Two-electron density-matrix bounds for sulfur dioxide (SO₂) with S–O1 at 2.1 Å, (6e, 5o)

The model geometry is C2v, with these bond lengths in Å: each S–O 1.45. Angle: O1–S–O2 119°. From there S–O1 is set to 2.1 Å, the pieces moving rigidly. H is the Coulomb Hamiltonian of 6 electrons in the 5 natural orbitals of a ¹A′ CASSCF/cc-pVDZ solution, with 13 inner orbitals (12 a′, 1 a″) kept full. This finite model is defined by its integrals in double precision, and its lower bounds say nothing about the continuum.

Orbitals (Cs labels; main atomic weights):
1 (a″): π(S–O2); O2 2p 55%, S 3p 43%
2 (a′): σ(S–O1); O1 2p 58%, S 3p 29%
3 (a″): mixed π; O1 2p 59%, O2 2p 20%
4 (a″): π*(S–O); O1 2p 41%, S 3p 37%
5 (a′): σ*(S–O1); S 3p 45%, O1 2p 39%

The determinant Φ with occupations |22200⟩ lies at −546.9425 hartree. E is H's lowest singlet eigenvalue, in millihartree (mEh) from there, and −E will be called the correlation energy. How closely does each positivity condition bound E, and what does it forbid?

Energy bounds are rounded outwards (lower ones down, upper ones up). The gaps and percentages that follow come from the printed numbers, and are rounded down where marked ≥.

⟨H⟩ is linear in the one- and two-electron density matrices (the moments), so its minimum under conditions that every state obeys is a lower bound, here certified in interval arithmetic. The minimizing moments are called the optimum. With annihilators a, occupations n = a†a and their total N, ⟨B†B⟩ ≥ 0 for any linear combination B of monomials aa (D), a†a† (Q) or a†a (G). For aaa (T1) or a†aa (T2), the three-electron terms cancel in ⟨B†B + BB†⟩ ≥ 0. The moments are spin-invariant, and obey the sum rules ⟨X(N − 6)⟩ = ⟨XS_z⟩ = 0 for X = 1 or a†a. So the 6 electrons form 6 singlet and 9 triplet pairs, and the 4 holes 3 and 3. The 106 distinct moments fill blocks of these sizes.
operators | A′ | A″
D, Q, spin 0 | 9 | 6
D, Q, spin 1 | 4 | 6
G, spin 0 | 13 | 12
G, spin 1 | 13 | 12
T1, spin 1/2 | 20 | 20
T1, spin 3/2 | 6 | 4
T2, spin 1/2 | 62 | 63
T2, spin 3/2 | 26 | 24

H couples Φ by V = 207 mEh to a function with occupations |22020⟩ that lies Δ = 203 above it, so those two alone reach about Δ/2 − √(V² + Δ²/4) = −129. Full CI (28 ¹A′ functions) gives a state Ψ with the leading weights |22200⟩ 0.708, |22020⟩ 0.163, |21111⟩ 0.050, |20202⟩ 0.042, |20022⟩ 0.030, |02220⟩ 0.0026 and occupations 1.993, 1.802, 1.559, 0.448, 0.199. Ψ proves E ≤ −211.21 and is numerically exact, so a lower bound's gap to that is its own slack. Among cheaper upper bounds, CISD (16 functions) gives −181 and CISDT (24 functions) gives −186.

In the ladder, Pauli caps each spin orbital at one electron. An eigenvalue is the least value of a condition's mean square over B with coefficients of norm 1, and the last column has those below −10⁻⁵ of the next two conditions, at each optimum.
conditions | E ≥ | gap | gap over −E | seconds | eigenvalues
D | −2858 | 2646.79 | 1253% | 0.03 | Q −2.0, G −6.0
D+Pauli | −2283 | 2071.79 | 981% | 0.02 | Q −1.0, G −3.6
DQ | −736 | 524.79 | 248% | 0.05 | G −0.93, T1 −0.46
DG | −249.4 | 38.19 | 18% | 0.06 | Q −0.11, T1 −0.076
DQG | −222.24 | 11.03 | 5.2% | 0.07 | T1 −0.029, T2 −0.050
DQG+T1 | −217.39 | 6.18 | 2.9% | 0.1 | T2 −0.012
DQG+T2 | −213.61 | 2.40 | 1.1% | 0.3 | T1 −0.00003
DQG+T1+T2 | −213.61 | 2.40 | 1.1% | 0.3 | –

D alone lets orbital 1 [π(S–O2)] hold 2.43 electrons, and Pauli closes 22% of the D gap.

The D+Pauli optimum violates Q, for example on orbital 1 [π(S–O2)]. For B = a†₁↑a†₁↓, B†B = (1−n₁↑)(1−n₁↓) = 1 − n₁↑ − n₁↓ + n₁↑n₁↓ has the mean 0.003 in Ψ, but −0.784 in that optimum. In all, Q closes 75% of the D+Pauli gap. Imposing this inequality alone gives E ≥ −2134, or 9.6% of the gain from Q.

The DQ optimum violates G, for example on orbitals 2 [σ(S–O1)], 3 [mixed π], 4 [π*(S–O)] and 5 [σ*(S–O1)]. Take B₁ = a†₄↑a₃↑, B₂ = a†₂↑a₅↑ and B₃ = a†₂↓a₅↓.
rounded mean of | Ψ | DQ
B₁†B₁ = n₃↑(1−n₄↑) = n₃↑ − n₃↑n₄↑ | 0.766 | 0.654
B₂†B₂ = (1−n₂↑)n₅↑ = n₅↑ − n₂↑n₅↑ | 0.089 | 0.338
B₃†B₃ = (1−n₂↓)n₅↓ = n₅↓ − n₂↓n₅↓ | 0.089 | 0.338
B₁†B₂ = a†₃↑a₄↑a†₂↑a₅↑ = −a†₂↑a†₃↑a₅↑a₄↑ | 0.024 | 0.465
B₁†B₃ = a†₃↑a₄↑a†₂↓a₅↓ = −a†₂↓a†₃↑a₅↓a₄↑ | 0.123 | 0.486
B₂†B₃ = a†₅↑a₂↑a†₂↓a₅↓ = −a†₂↓a†₅↑a₅↓a₂↑ | 0.007 | 0.001
For B = B₁ − B₂ − B₃, the last column gives ⟨B†B⟩ = 0.654 + 0.338 + 0.338 − 2×0.465 − 2×0.486 + 2×0.001 = −0.570, against 0.664 in Ψ. In all, G closes 98% of the DQ gap. Imposing this 3×3 block alone gives E ≥ −731, or 1.0% of the gain from G. All of G on these 4 orbitals gives E ≥ −298.8, or 85% of that gain.

The DG optimum violates Q, for example on orbitals 1 [π(S–O2)], 3 [mixed π] and 4 [π*(S–O)]. Take B₁ = a†₄↑a†₄↓, B₂ = a†₃↑a†₃↓ and B₃ = a†₁↑a†₁↓.
rounded mean of | Ψ | DG
B₁†B₁ = (1−n₄↑)(1−n₄↓) = 1 − n₄↑ − n₄↓ + n₄↑n₄↓ | 0.751 | 0.713
B₂†B₂ = (1−n₃↑)(1−n₃↓) = 1 − n₃↑ − n₃↓ + n₃↑n₃↓ | 0.195 | 0.196
B₃†B₃ = (1−n₁↑)(1−n₁↓) = 1 − n₁↑ − n₁↓ + n₁↑n₁↓ | 0.003 | 0.024
B₁†B₂ = a₄↓a₄↑a†₃↑a†₃↓ = a†₃↑a†₃↓a₄↓a₄↑ | −0.374 | −0.366
B₁†B₃ = a₄↓a₄↑a†₁↑a†₁↓ = a†₁↑a†₁↓a₄↓a₄↑ | −0.043 | −0.163
B₂†B₃ = a₃↓a₃↑a†₁↑a†₁↓ = a†₁↑a†₁↓a₃↓a₃↑ | 0.020 | −0.031
For B = B₁ + B₂ + B₃, the last column gives ⟨B†B⟩ = 0.713 + 0.196 + 0.024 − 2×0.366 − 2×0.163 − 2×0.031 = −0.187, against 0.155 in Ψ. In all, Q closes 71% of the DG gap. Imposing this 3×3 block alone gives E ≥ −243.3, or 22% of the gain from Q. All of Q on these 3 orbitals gives E ≥ −226.04, or 86% of that gain.

The DQG optimum violates T1, for example on orbitals 2 [σ(S–O1)], 3 [mixed π], 4 [π*(S–O)] and 5 [σ*(S–O1)]. Take B₁ = a₅↑a₂↓a₂↑ and B₂ = a₄↓a₃↑a₂↑ (braces are anticommutators).
rounded mean of | Ψ | DQG
{B₁†, B₁} = n₂↑n₂↓n₅↑ + (1−n₂↑)(1−n₂↓)(1−n₅↑) = 1 − n₂↑ − n₂↓ − n₅↑ + n₂↑n₂↓ + n₂↑n₅↑ + n₂↓n₅↑ | 0.002 | 0.000
{B₂†, B₂} = n₂↑n₃↑n₄↓ + (1−n₂↑)(1−n₃↑)(1−n₄↓) | 0.005 | −0.002
{B₁†, B₂} = [n₂↑ + (1−n₂↑)]a†₂↓a†₅↑a₄↓a₃↑ = a†₂↓a†₅↑a₄↓a₃↑ | −0.001 | −0.013
The last column's −0.002 for B₂ is already impossible, and the cross term makes it worse. For B = B₁ + B₂, ⟨B†B + BB†⟩ = 0.000 − 0.002 − 2×0.013 = −0.028, against 0.005 in Ψ. In all, T1 closes 44% of the DQG gap. Imposing this 2×2 block alone gives E ≥ −221.12, or 23% of the gain from T1. All of T1 on these 4 orbitals gives E ≥ −218.42, or 79% of that gain.

The DQG optimum violates T2, for example on orbitals 2 [σ(S–O1)], 3 [mixed π], 4 [π*(S–O)] and 5 [σ*(S–O1)]. Take B₁ = a†₃↓a₄↑a₂↑ and B₂ = a†₄↓a₅↑a₄↑.
rounded mean of | Ψ | DQG
{B₁†, B₁} = n₂↑(1−n₃↓)n₄↑ + (1−n₂↑)n₃↓(1−n₄↑) = n₃↓ − n₂↑n₃↓ + n₂↑n₄↑ − n₃↓n₄↑ | 0.206 | 0.217
{B₂†, B₂} = n₄↑(1−n₄↓)n₅↑ + (1−n₄↑)n₄↓(1−n₅↑) | 0.001 | −0.004
{B₁†, B₂} = −[n₄↑ + (1−n₄↑)]a†₂↑a†₄↓a₅↑a₃↓ = −a†₂↑a†₄↓a₅↑a₃↓ | −0.014 | −0.050
The last column's −0.004 for B₂ is already impossible, and the cross term makes it worse. For B = B₁ + 3B₂, ⟨B†B + BB†⟩ = 0.217 − 9×0.004 − 6×0.050 = −0.119, against 0.131 in Ψ. In all, T2 closes 78% of the DQG gap. Imposing this 2×2 block alone gives E ≥ −220.76, or 17% of the gain from T2. All of T2 on these 4 orbitals gives E ≥ −216.62, or 65% of that gain.

The DQG+T1 optimum violates T2, for example on orbitals 1 [π(S–O2)] and 3 [mixed π]. For B = a†₁↓a₃↑a₁↑, {B†, B} = n₁↑(1−n₁↓)n₃↑ + (1−n₁↑)n₁↓(1−n₃↑) = n₁↓ − n₁↑n₁↓ + n₁↑n₃↑ − n₁↓n₃↑ has the mean 0.0001 in Ψ, but −0.0006 in that optimum. In all, T2 closes 61% of the DQG+T1 gap. Imposing this inequality alone gives E ≥ −217.36, or 0.8% of the gain from T2. All of T2 on these 2 orbitals gives E ≥ −217.35, or 1.1% of that gain.

The optima's moments, here and above, are uncertified. In this selection, n with no arrow counts both spins, and S is an orbital's spin.
rounded mean of | Ψ | DQG+T1+T2 | DQG+T1 | DQG | DQ
n₁ | 1.993 | 1.990 | 1.987 | 1.988 | 1.988
n₂ | 1.802 | 1.790 | 1.791 | 1.790 | 1.325
n₃ | 1.559 | 1.579 | 1.596 | 1.605 | 1.320
n₄ | 0.448 | 0.430 | 0.414 | 0.402 | 0.692
n₅ | 0.199 | 0.211 | 0.212 | 0.215 | 0.675
a†₄↑a†₄↓a₃↓a₃↑ | −0.374 | −0.361 | −0.357 | −0.372 | −0.443
a†₅↑a†₅↓a₂↓a₂↑ | −0.242 | −0.246 | −0.245 | −0.257 | −0.448
a†₄↑a†₄↓a₁↓a₁↑ | −0.043 | −0.050 | −0.060 | −0.062 | −0.022
S₄·S₅ | −0.036 | −0.037 | −0.037 | −0.031 | −0.029
S₂·S₃ | −0.036 | −0.037 | −0.036 | −0.032 | −0.031

So −213.61 ≤ E ≤ −211.21. CISD provably holds at least 181/222.24 ≥ 81.4% of the correlation energy by DQG, and 181/213.61 ≥ 84.7% by DQG+T1+T2.